The monomer–dimer gas on the square–hexagon–dodecagon lattice

The infinite square–hexagon–dodecagon lattice has sites A to L in each cell (r₁,r₂). The bonds are A–B, A–C, A–L(0,−1), B–D, B–K(1,−1), C–D, C–E, D–F, E–G, E–H, F–I, F–J, G–J(−1,0), G–K, H–I, H–K, I–L, J–L and their translates, where a bare letter means cell 0. Dimers cover bonds, no two sharing a site, with activity z = 1. Bound the pressure p = lim (ln Z)/N per site.

Bounds are rounded outwards (lower ones down, upper ones up). Gaps and percentages come from the printed numbers.

By Heilmann–Lieb the matching polynomial's roots are real, with squares x ≤ 4(3 − 1) = 8. So p is the mean of g(x) = ½ ln(1 + x), whose derivatives alternate in sign. By Godsil, ⟨xᵏ⟩ counts closed walks of length 2k on the tree of self-avoiding paths.

From any site, the paths of 1, 2, … steps number 3, 6, 12, 22, 42, and the closed walks of 2, 4, … steps 3, 3² + 3×2 = 15, 3³ + 2×3×6 + 3×2² + 12 = 87, then 541 and 3503.
With three rings of 4 bonds per cell, the mean first departs from that on the tree of all non-reversing paths at k = 4: 543 − 8×3/12 = 541.

For k = 0, 1, …, the moments mₖ = ⟨xᵏ⟩ begin 1, 3, 15, 87, 541, 3503, 23293, 157839. The means of (8 − x)xᵏ begin 5, 9, 33, 155, 825, 4731.

A Gauss, Radau or Lobatto rule replaces the spectrum by a few weighted nodes with the same moments up to order K, fixing none, one or both ends of x's range as nodes. The others are the roots of a polynomial that is orthogonal under the weight which vanishes at those ends. The rule integrates a Hermite interpolant of g, whose remainder has one sign, so rules with a node at 0 give lower bounds and the others upper bounds.
K = 1: Lobatto gives (5/8) g(0) + (3/8) g(8), so p ≥ 0.411.
   Gauss gives g(3), so p ≤ 0.694.
K = 2: Radau gives (2/5) g(0) + (3/5) g(5), so p ≥ 0.537.
   Radau gives (25/31) g(9/5) + (6/31) g(8) ≈ 0.415 + 0.213, so p ≤ 0.628.
K = 3: Lobatto gives (7/22) g(0) + (81/143) g(11/3) + (3/26) g(8) ≈ 0 + 0.436 + 0.127, so p ≥ 0.563.
   Gauss, from the roots of x² − 7x + 6, gives (3/5) g(1) + (2/5) g(6) ≈ 0.2079 + 0.3892, so p ≤ 0.598.
K = 4: Radau, from the roots of 6x² − 53x + 91, gives (22/91) g(0) + (81/175) g(7/3) + (96/325) g(13/2) ≈ 0 + 0.2786 + 0.2976, so p ≥ 0.576.
   Radau, from the roots of 42x² − 239x + 153, gives 0.5146 g(0.7351) + 0.4144 g(4.955) + (66/929) g(8) ≈ 0.142 + 0.370 + 0.078, so p ≤ 0.590.
K = 5: Lobatto, from the roots of 153x² − 1155x + 1600, gives 0.2073 g(0) + 0.420968 g(1.82787) + 0.326033 g(5.72115) + (393/8608) g(8) ≈ 0 + 0.21880 + 0.31059 + 0.05016, so p ≥ 0.5795.
   Gauss, from the roots of 33x³ − 357x² + 959x − 393, gives 0.41832 g(0.4978) + 0.35464 g(3.516) + 0.22704 g(6.805) ≈ 0.0845 + 0.2673 + 0.2333, so p ≤ 0.5851.
K = 6: Radau, from the roots of 393x³ − 4995x² + 17988x − 15956, gives 0.1708 g(0) + 0.36213 g(1.322) + 0.286344 g(4.38897) + 0.18068 g(6.999) ≈ 0 + 0.1525 + 0.2412 + 0.1878, so p ≥ 0.5815.
   Radau, from the roots of 1327x³ − 12621x² + 28692x − 9484, gives 0.3707 g(0.3970) + 0.33499 g(2.8950) + 0.26456 g(6.2190) + 0.02972 g(8) ≈ 0.06197 + 0.22774 + 0.26148 + 0.03265, so p ≤ 0.5839.

Gaps are relative to the last row's midpoint, p ≈ 0.583, and some odd K are skipped.
K | p ≥ | p ≤ | gap/p
6 | 0.5815 | 0.5839 | 0.41%
7 | 0.5820 | 0.5831 | 0.19%
8 | 0.58240 | 0.58284 | 0.075%
10 | 0.582574 | 0.582661 | 0.015%
12 | 0.582607 | 0.582626 | 0.0033%
14 | 0.5826140 | 0.5826178 | 0.00065%
16 | 0.58261547 | 0.58261627 | 0.00014%
These rules and 16 exact moments took 0.2 s. The Mayer series begins 3/2 − 15/4 + 29/2 − 541/8 ≈ −55.38, with growing terms. At K = 8, knowing only x ≤ 16 gives p ≤ 0.58296, and having no ceiling p ≤ 0.58305, which multiply the gap by 1.3 and 1.5.

The covered share of the sites is ρ = ⟨zx/(1 + zx)⟩. Its derivatives in x alternate too, and the rules without the top node are Padé approximants. These are the first few.
ρ ≤ 3z/(1 + 3z) = 0.7500
ρ ≥ 3z/(1 + 5z) = 0.5000
ρ ≤ (3z + 6z²)/(1 + 7z + 6z²) ≤ 0.6429
ρ ≥ (18z + 69z²)/(6 + 53z + 91z²) = 0.5800
ρ ≤ (99z + 576z² + 393z³)/(33 + 357z + 959z² + 393z³) ≤ 0.6131
K = 16 gives 0.6029014 ≤ ρ ≤ 0.6029107. The Bethe approximation, which ignores rings, gives p ≈ 0.5816, and that lies 0.17% of p below the lower bound. As z → ∞, the upper rule for ½⟨ln x⟩ puts the entropy of close-packed dimers at most 0.2165 per site, where the Brègman–Kahn–Lovász bound ln(3!)/6 is 0.2987.